The one-dimensional soft-Coulomb model of [He–Li–He]³⁺

Four electrons on a continuous line repel by w(r) = 1/√(r² + 1), in atomic units. Fixed nuclei of charges 2, 3 and 2 at x = −1.75, −0.25 and 1.75 attract each with v(x) = −2/√((x + 1.75)² + 1) − 3/√((x + 0.25)² + 1) − 2/√((x − 1.75)² + 1). E is the lowest singlet, and E′ the second singlet. Nuclear repulsion is not included.

Bounds, including those on v, orbital energies and Onsager's cost, are rounded outwards (lower ones down, upper ones up). Gaps and the percentage recovered come from the printed numbers.

Cutting the line at ±9 with Neumann conditions can only lower E, and v ≥ −0.800 outside. With one, two, three or four electrons out there, their repulsion dropped and the rest bounded as below, the energy is at least −10.794 − 0.800 = −11.594, −8.202 − 2 × 0.800 = −9.802, −4.474 − 3 × 0.800 = −6.874 or −4 × 0.800 = −3.200. So a lower bound for |x| < 9 holds on the whole line, up to −11.594.

At the nuclei, v(−1.75) = −2 − 3/√3.25 − 2/√13.25 = −4.214, v(−0.25) = −2/√3.25 − 3 − 2/√5 = −5.004 and v(1.75) = −2/√13.25 − 3/√5 − 2 = −3.891. Inside the cuts, orbitals 1 to 4 have energies of at least −4.474, −3.665, −3.037, −2.353. Dropping w gives E ≥ −2 × 4.474 − 2 × 3.665 = −16.278.

Onsager: w is positive definite, so the four electrons with countercharges 1.1, 1.6 and 1.1 at −1.75, −0.25 and 1.75 have energy ≥ 0, self-terms included. In place of their repulsion, v becomes −0.9/√((x + 1.75)² + 1) − 1.4/√((x + 0.25)² + 1) − 0.9/√((x − 1.75)² + 1), at a cost of ½(4 + 1.1² + 1.6² + 1.1²)w(0) + 1.76w(1.5) + 1.76w(2) + 1.21w(3.5) ≤ 6.586. The new levels inside the cuts give E ≥ −2 × 1.966 − 2 × 1.457 − 6.586 = −13.432, recovering 82% of w's effect (about 3.45).

A preliminary trial state gives E ≤ −12.82. Bazley's inequality w ≥ P[P(w + c)⁻¹P]⁻¹P − c holds for any projection P and shift c > 0. If P keeps the orbital products with energy under the cutoff −12.82 + 6c, all others stay at or above −12.82, and a finite matrix gives the bound. Projected singly, the pairs in the orbitals (1,1,2,2), even or odd under exchange, would trade means for harmonic means:
pair | number | ⟨w⟩ | 1/⟨1/(w + 0.02)⟩ − 0.02
(1,1) even | 1 | 0.769 | 0.710
(1,2) odd | 3 | 0.620 − 0.106 ≈ 0.514 | 0.468
(1,2) even | 1 | 0.620 + 0.106 ≈ 0.726 | 0.655
(2,2) even | 1 | 0.603 | 0.486
First order is about −16.278 + 0.769 + 3 × 0.514 + 0.726 + 0.603 ≈ −12.638. The cutoff −12.7 keeps 36 singlets and gives −12.844. The best trial state's main configurations in the first eight orbitals have these uncertified weights.
orbitals | energy | in that matrix's lowest state | in the best trial state
(1,1,2,2) | −2 × 4.474 − 2 × 3.665 = −16.278 | 0.8584 | 0.8517
(1,1,2,4) | −2 × 4.474 − 3.665 − 2.353 = −14.966 | 0.0711 | 0.0740
(1,2,2,3) | −4.474 − 2 × 3.665 − 3.037 = −14.841 | 0.0421 | 0.0439
(1,1,2,3) | −2 × 4.474 − 3.665 − 3.037 = −15.650 | 0.0143 | 0.0147
(1,1,3,3) | −2 × 4.474 − 2 × 3.037 = −15.022 | 0.0125 | 0.0129
(1,2,3,3) | −4.474 − 3.665 − 2 × 3.037 = −14.213 | 0.0004 | 0.0005
(1,2,2,4) | −4.474 − 2 × 3.665 − 2.353 = −14.157 | 0.0002 | 0.0003
all others | – | 0.0010 | 0.0020

Rayleigh–Ritz with walls at ±9 gives upper bounds, and gaps are relative to w's effect, 3.45.
c | cutoff | Neumann states | lower | upper | gap | time
0.02 | −12.7 | 36 | −12.844 | −12.819 | 0.72% | 60 ms
0.2 | −11.62 | 87 | −12.8305 | −12.8223 | 0.24% | 90 ms
0.5 | −9.82 | 296 | −12.8254 | −12.8231 | 0.067% | 0.15 s
1 | −6.82 | 1394 | −12.82382 | −12.82338 | 0.013% | 1.2 s
At the fixed cutoff −9.82, c = 0.025 gives −12.8275, c = 0.25 gives −12.8261, c = 0.5 gives −12.8254 and c = 0.55 gives only the omitted states' −9.82 − 6 × 0.55 = −13.12. Altogether −12.82382 ≤ E ≤ −12.82338.

The same method encloses the other state.
state | bound without w (inside the cuts) | main orbitals and weight | lower | upper | minus E
second singlet | −15.650 | (1,1,2,3), 80% | −12.2172 | −12.2161 | [0.60618, 0.60772]

Moving the three nuclei gives:
spacings | nuclear repulsion | that plus E | E′ − E
0.5, 1 | 6w(0.5) + 6w(1) + 4w(1.5) = 11.8280 | [−3.1683, −3.1661] | [0.8726, 0.8767]
1, 1.5 | 6w(1) + 6w(1.5) + 4w(2.5) = 9.0564 | [−4.8843, −4.8827] | [0.7676, 0.7707]
1.5, 2 | 6w(1.5) + 6w(2) + 4w(3.5) = 7.110367 | [−5.71346, −5.71301] | [0.60618, 0.60772]
2, 2.5 | 6w(2) + 6w(2.5) + 4w(4.5) = 5.7793 | [−6.0316, −6.0298] | [0.4589, 0.4627]
3, 3.5 | 6w(3) + 6w(3.5) + 4w(6.5) = 4.1539 | [−6.2153, −6.2116] | [0.3700, 0.3775]
The total falls at each step outwards.